The monomer–dimer gas on the triangle-centred kagome lattice with two types of bond

The infinite triangle-centred kagome lattice has sites A to E in each cell (r₁,r₂). With a bare letter meaning cell 0, the bonds of type 1 are the translates of B–C, B–C(−1,0), B–E, B–E(0,−1), C–E and C–E(1,−1); those of type 2 are the translates of A–B, A–C(−1,0), A–E(0,−1), B–D, C–D and D–E. Dimers cover bonds, no two sharing a site, with activity 2z on type 1 and z on type 2, where z = 1. Bound the pressure p = lim (ln Z)/N per site.

Bounds are rounded outwards (lower ones down, upper ones up). Gaps and percentages come from the printed numbers.

By Heilmann–Lieb the matching polynomial's roots are real, with squares x ≤ 4×9 = 36, as a path continues along bonds of total weight at most 9. So p is the mean of g(x) = ½ ln(1 + x), whose derivatives alternate in sign. By Godsil, ⟨xᵏ⟩ counts closed walks of length 2k on the tree of self-avoiding paths, each outward step weighted by its activity over z.

From A or D, the paths of 1, 2, … steps weigh 3, 27, 186, 1134, 6804, and the closed walks of 2, 4, … steps 3, 3² + 3×9 = 36, 3³ + 2×3×27 + 3×9² + 186 = 618, then 12150 and 255822.
From B, C or E, the paths of 1, 2, … steps weigh 10, 68, 404, 2376, 14088, and the closed walks of 2, 4, … steps 10, 10² + 4×2×8 + 2×2 = 168, 10³ + 2×10×68 + 4×2×8² + 2×2² + 404 = 3284, then 68980 and 1511804.
With eight rings of 3 bonds per cell, of total weight 28, the mean first departs from that on the tree of all non-reversing paths at k = 3: 11256/5 − 6×28/5 = 11088/5.

For k = 0, 1, …, the moments mₖ = ⟨xᵏ⟩ begin 1, 36/5, 576/5, 11088/5, 46248, 5047056/5, 113484648/5, 2606261568/5. The means of (36 − x)xᵏ begin 144/5, 144, 9648/5, 167928/5, 3277584/5, 68209368/5.

A Gauss, Radau or Lobatto rule replaces the spectrum by a few weighted nodes with the same moments up to order K, fixing none, one or both ends of x's range as nodes. The others are the roots of a polynomial that is orthogonal under the weight which vanishes at those ends. The rule integrates a Hermite interpolant of g, whose remainder has one sign, so rules with a node at 0 give lower bounds and the others upper bounds.
K = 1: Lobatto gives (4/5) g(0) + (1/5) g(36), so p ≥ 0.361.
   Gauss gives g(36/5), so p ≤ 1.053.
K = 2: Radau gives (11/20) g(0) + (9/20) g(16), so p ≥ 0.637.
   Radau gives (144/155) g(5) + (11/155) g(36) ≈ 0.8323 + 0.1281, so p ≤ 0.961.
K = 3: Lobatto gives (168/335) g(0) + 0.4755 g(67/5) + (13/565) g(36) ≈ 0 + 0.6341 + 0.0415, so p ≥ 0.675.
   Gauss, from the roots of 11x² − 241x + 468, gives 0.7133 g(2.154) + 0.2867 g(19.76) ≈ 0.410 + 0.435, so p ≤ 0.845.
K = 4: Radau, from the roots of 78x² − 2243x + 11864, gives 0.39616 g(0) + 0.4022 g(6.987) + 0.20166 g(21.77) ≈ 0 + 0.4178 + 0.3151, so p ≥ 0.732.
   Radau, from the roots of 252x² − 4987x + 8051, gives 0.6743 g(1.773) + 0.3181 g(18.02) + 0.007575 g(36) ≈ 0.3439 + 0.4685 + 0.0137, so p ≤ 0.827.
K = 5: Lobatto, from the roots of 48306x² − 1284186x + 5941523, gives 0.3712 g(0) + 0.3960 g(5.965) + 0.2304 g(20.62) + 0.002445 g(36) ≈ 0 + 0.384 + 0.354 + 0.004, so p ≥ 0.742.
   Gauss, from the roots of 7050x³ − 248898x² + 2083763x − 1964124, gives 0.5716 g(1.077) + 0.2781 g(11.27) + 0.1503 g(22.96) ≈ 0.209 + 0.349 + 0.239, so p ≤ 0.797.

Gaps are relative to the last row's midpoint, p ≈ 0.773, and K = 9 is skipped.
K | p ≥ | p ≤ | gap/p
6 | 0.759 | 0.791 | 4.1%
7 | 0.762 | 0.782 | 2.6%
8 | 0.768 | 0.780 | 1.6%
10 | 0.7710 | 0.7755 | 0.58%
11 | 0.7714 | 0.7742 | 0.36%
These rules and 11 exact moments took 0.5 s. The Mayer series begins 18/5 − 144/5 + 1848/5 − 5781 ≈ −5437, with growing terms. Over a range of z, K = 8 gives:
z | p ≥ | p ≤
1/4 | 0.39569 | 0.39604
1/2 | 0.5667 | 0.5693
1 | 0.768 | 0.780
2 | 0.992 | 1.027
4 | 1.231 | 1.306
10 | 1.560 | 1.715

The covered share of the sites is ρ = ⟨zx/(1 + zx)⟩. Its derivatives in x alternate too, and the rules without the top node are Padé approximants. These are the first few.
ρ ≤ 36z/(5 + 36z) ≤ 0.8781
ρ ≥ 36z/(5 + 80z) ≥ 0.4235
ρ ≤ (396z + 2340z²)/(55 + 1205z + 2340z²) = 0.7600
ρ ≥ (2808z + 35820z²)/(390 + 11215z + 59320z²) ≥ 0.5446
ρ ≤ (253800z + 4899528z² + 9820620z³)/(35250 + 1244490z + 10418815z² + 9820620z³) ≤ 0.6959
K = 11 gives 0.629 ≤ ρ ≤ 0.643. The Bethe approximation, which ignores rings, gives p ≈ 0.7774, and that lies 0.41% of p above the upper bound.